Classical Heisenberg spins on the half-garnet lattice, with J₁, J₂, J₃ and J₄′

The infinite half-garnet lattice has sites (3,0,−2), (2,1,0), (−2,3,0), (0,2,1), (1,0,2), (0,−2,3), repeated with periods (4,4,4), (4,−4,4) and (−4,4,4), with metric R² = x² + y² + z². Each site has a classical unit vector S in three dimensions, and H = Σ J Sᵢ·Sⱼ, counting each pair once, with couplings labelled by symmetry class.

class | R² | example | pairs per site
1 | 6 | (2,1,0) to (0,2,1) | 2
2 | 20 | (2,1,0) to (−2,3,0) | 2
3 | 22 | (−2,3,0) to (1,0,2) | 2
4′ | 38 | (−6,1,0) to (0,2,1) | 2

Bound the ground-state energy per site, E₀, for (J₁, J₂, J₃, J₄′) = (8, 4, −8, 3), (4, 1, −1, 1), (−4, 4, −3, 4) and (20, 3, 18, 22).

Decimal bounds are rounded outwards (lower ones down, upper ones up). The field that saturates the spins is rounded up, and gaps come from the printed bounds.

The Luttinger–Tisza method relaxes |S| = 1 on every site to ⟨|S|²⟩ = 1 on average. The energy is then a quadratic form in Fourier modes, so E₀ ≥ min λ(k), where λ is the lowest eigenvalue of Λ = ½ Σ J e^(ik·r), summed over the separations r from one sublattice to another. Here k·r = ux + vy + wz, and the sublattices are those of (0,2,1), (1,0,2), (2,1,0), (0,−2,3), (3,0,−2) and (−2,3,0). The nonzero upper entries are
Λ₁₂ = (1/2)J₁ e^(i(u−2v+w)) + (1/2)J₃ e^(i(−3u+2v−3w)) + (1/2)J₄′ e^(i(u+6v+w))
Λ₁₃ = (1/2)J₁ e^(i(2u−v−w)) + (1/2)J₃ e^(i(−2u+3v+3w)) + (1/2)J₄′ e^(i(−6u−v−w))
Λ₁₄ = (1/2)J₂(e^(i(4u−2w)) + e^(i(4v+2w)) + e^(i(−4v+2w)) + e^(i(−4u−2w)))
Λ₁₅ = (1/2)J₁ e^(i(−u+2v+w)) + (1/2)J₃ e^(i(3u−2v−3w)) + (1/2)J₄′ e^(i(−u−6v+w))
Λ₁₆ = (1/2)J₁ e^(i(−2u+v−w)) + (1/2)J₃ e^(i(2u−3v+3w)) + (1/2)J₄′ e^(i(6u+v−w))
Λ₂₃ = (1/2)J₁ e^(i(u+v−2w)) + (1/2)J₃ e^(i(−3u−3v+2w)) + (1/2)J₄′ e^(i(u+v+6w))
Λ₂₄ = (1/2)J₁ e^(i(−u−2v+w)) + (1/2)J₃ e^(i(3u+2v−3w)) + (1/2)J₄′ e^(i(−u+6v+w))
Λ₂₅ = (1/2)J₂(e^(i(2u+4w)) + e^(i(2u−4w)) + e^(i(−2u+4v)) + e^(i(−2u−4v)))
Λ₂₆ = (1/2)J₁ e^(i(u−v+2w)) + (1/2)J₃ e^(i(−3u+3v−2w)) + (1/2)J₄′ e^(i(u−v−6w))
Λ₃₄ = (1/2)J₁ e^(i(2u+v−w)) + (1/2)J₃ e^(i(−2u−3v+3w)) + (1/2)J₄′ e^(i(−6u+v−w))
Λ₃₅ = (1/2)J₁ e^(i(u−v−2w)) + (1/2)J₃ e^(i(−3u+3v+2w)) + (1/2)J₄′ e^(i(u−v+6w))
Λ₃₆ = (1/2)J₂(e^(i(4u+2v)) + e^(i(−2v+4w)) + e^(i(−2v−4w)) + e^(i(−4u+2v)))
Λ₄₅ = (1/2)J₁ e^(i(−u−2v−w)) + (1/2)J₃ e^(i(3u+2v+3w)) + (1/2)J₄′ e^(i(−u+6v−w))
Λ₄₆ = (1/2)J₁ e^(i(2u+v+w)) + (1/2)J₃ e^(i(−2u−3v−3w)) + (1/2)J₄′ e^(i(−6u+v+w))
Λ₅₆ = (1/2)J₁ e^(i(−u−v−2w)) + (1/2)J₃ e^(i(3u+3v+2w)) + (1/2)J₄′ e^(i(−u−v+6w))

Symmetric points of the zone, with some exact eigenvalues, are:
k₁ = (0°, 0°, 0°): −2J₂ (×3), 2J₂ − J₁ − J₃ − J₄′ (×2), 2J₁ + 2J₂ + 2J₃ + 2J₄′
k₂ = (45°, 0°, 0°): J₃ − J₁ − J₄′ (×3), J₁ − J₃ + J₄′ (×3)
k₃ = (22.5°, 22.5°, 0°): −J₂ − J₃, J₂ − J₁ − J₄′, and four more
k₄ = (22.5°, 22.5°, 22.5°): J₃ + J₄′ − J₁ (×2), and four more

For (8, 4, −8, 3), in terms of each class's mean C = ⟨Sᵢ·Sⱼ⟩, the energy per site is E = 16C₁ + 8C₂ − 16C₃ + 6C₄′ ≥ −46. A squared sum of the spins a, b, c, … of a cluster is never negative, and averaging it over the cluster's symmetry images constrains these means. Brackets give the classes of its pairs. Elaborate squares can do better than simple ones, but are listed only where they match the best bound from λ.
On the equilateral triangle a (2,1,0), b (0,2,1), c (1,0,2) [all pairs in class 1], ⟨|a + b + c|²⟩ = 3 + 6C₁, so L₁ = 1 + 2C₁ ≥ 0.
On the tetrahedron a (4,2,−1), b (2,1,0), c (−2,3,0), d (0,2,1) [ab, bd, cd in class 1; ad, bc in 2; ac in 4′], ⟨|a + b + c + d|²⟩ = 4 + 6C₁ + 4C₂ + 2C₄′, so L₂ = 2 + 3C₁ + 2C₂ + C₄′ ≥ 0.
On (2,1,0), (−2,3,0), (0,2,1) [ac, bc in 1; ab in 2], L₃ = ⟨|a + b + c|²⟩ = 3 + 4C₁ + 2C₂ ≥ 0.
On (4,2,−1), (−2,3,0), (1,0,2) [ac, bc in 3; ab in 4′], ⟨|2c − a − b|²⟩ = 6 − 8C₃ + 2C₄′, so L₄ = 3 − 4C₃ + C₄′ ≥ 0. So E + 23 = L₁ + 2L₂ + 2L₃ + 4L₄ ≥ 0.
In floating point, λ = −8, −19, −20.3178, −13 at the symmetric points. The least found is −20.4388, at k = (32.8°, 12.2°, 0°). A grid of N steps along each reciprocal period misses at most B(2π/N)²/8, where B sums bounds on Λ's second derivatives in those phases. With B = 1233/32, the grids N = 8, 64, 8192 (refined only where needed, in interval arithmetic) have the least λ = −20.4341, −20.4384, −20.4388, and so prove E₀ ≥ −23.5, −20.485, −20.4389, in 20 s. The eigenvector there would need |S|² in about the ratio 0 : 0.63 : 0.63 : 1 : 0.63 : 0.63 on the sublattices.
Coplanar spins at azimuth k·r + φ on the site at r (one φ for each sublattice), with k = (54.2°, 9.2°, 9.2°), φ = (0°, −165°, 30°, 90°, −165°, −60°), all at polar angle 90° (as whenever none is given), have C = (−0.385004, −0.252750, 0.734152, 0.100965) and E ≤ −19.3227. Noncoplanar spins, optimized in the 24-site cell with periods (0,8,0), (8,0,−8), (4,4,12) (directions not listed), have C = (−0.478547, −0.284721, 0.763268, 0.305137) and E ≤ −20.3159. So −20.4389 ≤ E₀ ≤ −20.3159. Relative to the size of the upper bound, the gaps were 126% (bonds), 13% (squares) and 0.61% (Luttinger–Tisza). The lower bound used only ⟨|S|²⟩ = 1, so it holds for every mode. The uniform mode has eigenvalue 14, so at magnetization M, E ≥ −20.4389 + 34.4389M², and a field h ≥ 68.88, which adds −hM, saturates the spins.

For (4, 1, −1, 1), E = 8C₁ + 2C₂ − 2C₃ + 2C₄′ ≥ −14.
On the sites of L₄, L₅ = ⟨|a + b − c|²⟩ = 3 − 4C₃ + 2C₄′ ≥ 0. So E + 6 = (5/2)L₁ + L₂ + (1/2)L₅ ≥ 0.
Here λ = −2, −6, −5.1231, −4 at the symmetric points. The least found is −6, at k₂.
Coplanar spins with k = (90°, 0°, −46.3°), φ = (0°, 180°, −90°, 180°, 0°, −90°) have C = (−0.46686, 0.01649, 0.45337, −0.52722) and E ≤ −5.6630. Noncoplanar spins with periods (8,0,0), (0,8,0), (0,0,8), pointing along [−1,1,0] at (2,1,0); [1,0,−1] at (0,2,1); [0,−1,1] at (1,0,2); [0,−1,−1] at (3,0,−2); [−1,−1,0] at (−2,3,0); [−1,0,−1] at (0,−2,3); [1,0,1] at (4,2,−1); [0,1,1] at (−1,4,2); [1,1,0] at (2,−1,4); [0,1,−1] at (5,4,−2); [1,−1,0] at (−2,5,4); [−1,0,1] at (4,−2,5), have C = (−1/2, 0, 1/2, −1/2) and E = −6. So E₀ = −6. The gaps were 133% (bonds) and 0 (squares).

For (−4, 4, −3, 4), E = −8C₁ + 8C₂ − 6C₃ + 8C₄′ ≥ −30.
On the sites of L₃, L₆ = ⟨|a + b − c|²⟩ = 3 − 4C₁ + 2C₂ ≥ 0.
On (2,1,0), (6,3,0), (0,2,1) [ac in 1; ab in 2; bc in 4′], ⟨|a + 2b + c|²⟩ = 6 + 2C₁ + 4C₂ + 4C₄′, so L₇ = 3 + C₁ + 2C₂ + 2C₄′ ≥ 0.
On the tetrahedron a (2,1,0), b (−2,3,0), c (1,0,2), d (−1,4,2) [ac, bd in 1; ab, cd in 2; ad, bc in 3], ⟨|c + d − a − b|²⟩ = 4 − 4C₁ + 4C₂ − 4C₃, so L₈ = 1 − C₁ + C₂ − C₃ ≥ 0. So E + 81/5 = (3/5)L₆ + (2/5)L₇ + 6L₈ + (36/5)(1 + C₄′) ≥ 0.
Here λ = −8, −3, −9.6033, −12.0263 at the symmetric points. The least found is −13.5956, at k = (13.1°, 13.1°, 13.1°). With B = 825/32, the grids N = 8, 64, 8192 have the least λ = −13.4971, −13.5907, −13.5956, and so prove E₀ ≥ −15.5, −13.622, −13.5957, in 4 s. The eigenvector there would need |S|² = (0.94, 0.94, 0.94, 1.06, 1.06, 1.06) on the sublattices.
Coplanar spins with k = (12.7°, 12.7°, 12.7°), φ = (0°, 120°, −120°, 180°, −60°, 60°) have C = (0.375345, −0.570934, −0.058073, −0.794614) and E ≤ −13.5787. So −13.5957 ≤ E₀ ≤ −13.5787. The gaps were 121% (bonds), 19% (squares) and 0.13% (Luttinger–Tisza).

For (20, 3, 18, 22), E = 40C₁ + 6C₂ + 36C₃ + 44C₄′ ≥ −126.
On the sites of L₈, ⟨|a − b + c − d|²⟩ = 4 + 4C₁ − 4C₂ − 4C₃, so L₉ = 1 + C₁ − C₂ − C₃ ≥ 0.
On a (4,2,−1), b (2,1,0), c (−2,3,0), d (0,2,1), e (1,0,2) [ab, bd, be, cd, de in 1; ad, bc in 2; ae, ce in 3; ac in 4′], L₁₀ = ⟨|a + b + c + d + e|²⟩ = 5 + 10C₁ + 4C₂ + 4C₃ + 2C₄′ ≥ 0.
On the sites of L₄, L₁₁ = ⟨|a + b + c|²⟩ = 3 + 4C₃ + 2C₄′ ≥ 0. So E + 137/2 = (50/7)L₉ + (23/7)L₁₀ + (15/2)L₁₁ + (157/7)(1 + C₄′) ≥ 0.
Here λ = −54, −24, −39, −23.8564 at the symmetric points. The least found is −56.0165, at k = (18.5°, 0°, 0°). With B = 921/8, the grids N = 8, 64, 8192 have the least λ = −55.5349, −56.0154, −56.0165, and so prove E₀ ≥ −64.5, −56.16, −56.0166, in 3 s. The eigenvector there would need |S|² = (0.6373, 1.7254, 0.6373, 0.6373, 1.7254, 0.6373) on the sublattices.
Coplanar spins with k = (0°, 0°, 0°), φ = (0°, −120°, 120°, 0°, −120°, 120°) have C = (−1/2, 1, −1/2, −1/2) and E = −54. Noncoplanar spins with k = (109.1°, 0°, 0°), φ = (180°, −90°, 0°, 180°, 90°, 0°) and polar angles (140.9°, 90°, 39.1°, 140.9°, 90°, 39.1°) have C = (−0.4938616, 0.8272111, −0.3237016, −0.6532458) and E ≤ −55.1872. So −56.0166 ≤ E₀ ≤ −55.1872. The gaps were 128% (bonds), 24% (squares) and 1.5% (Luttinger–Tisza).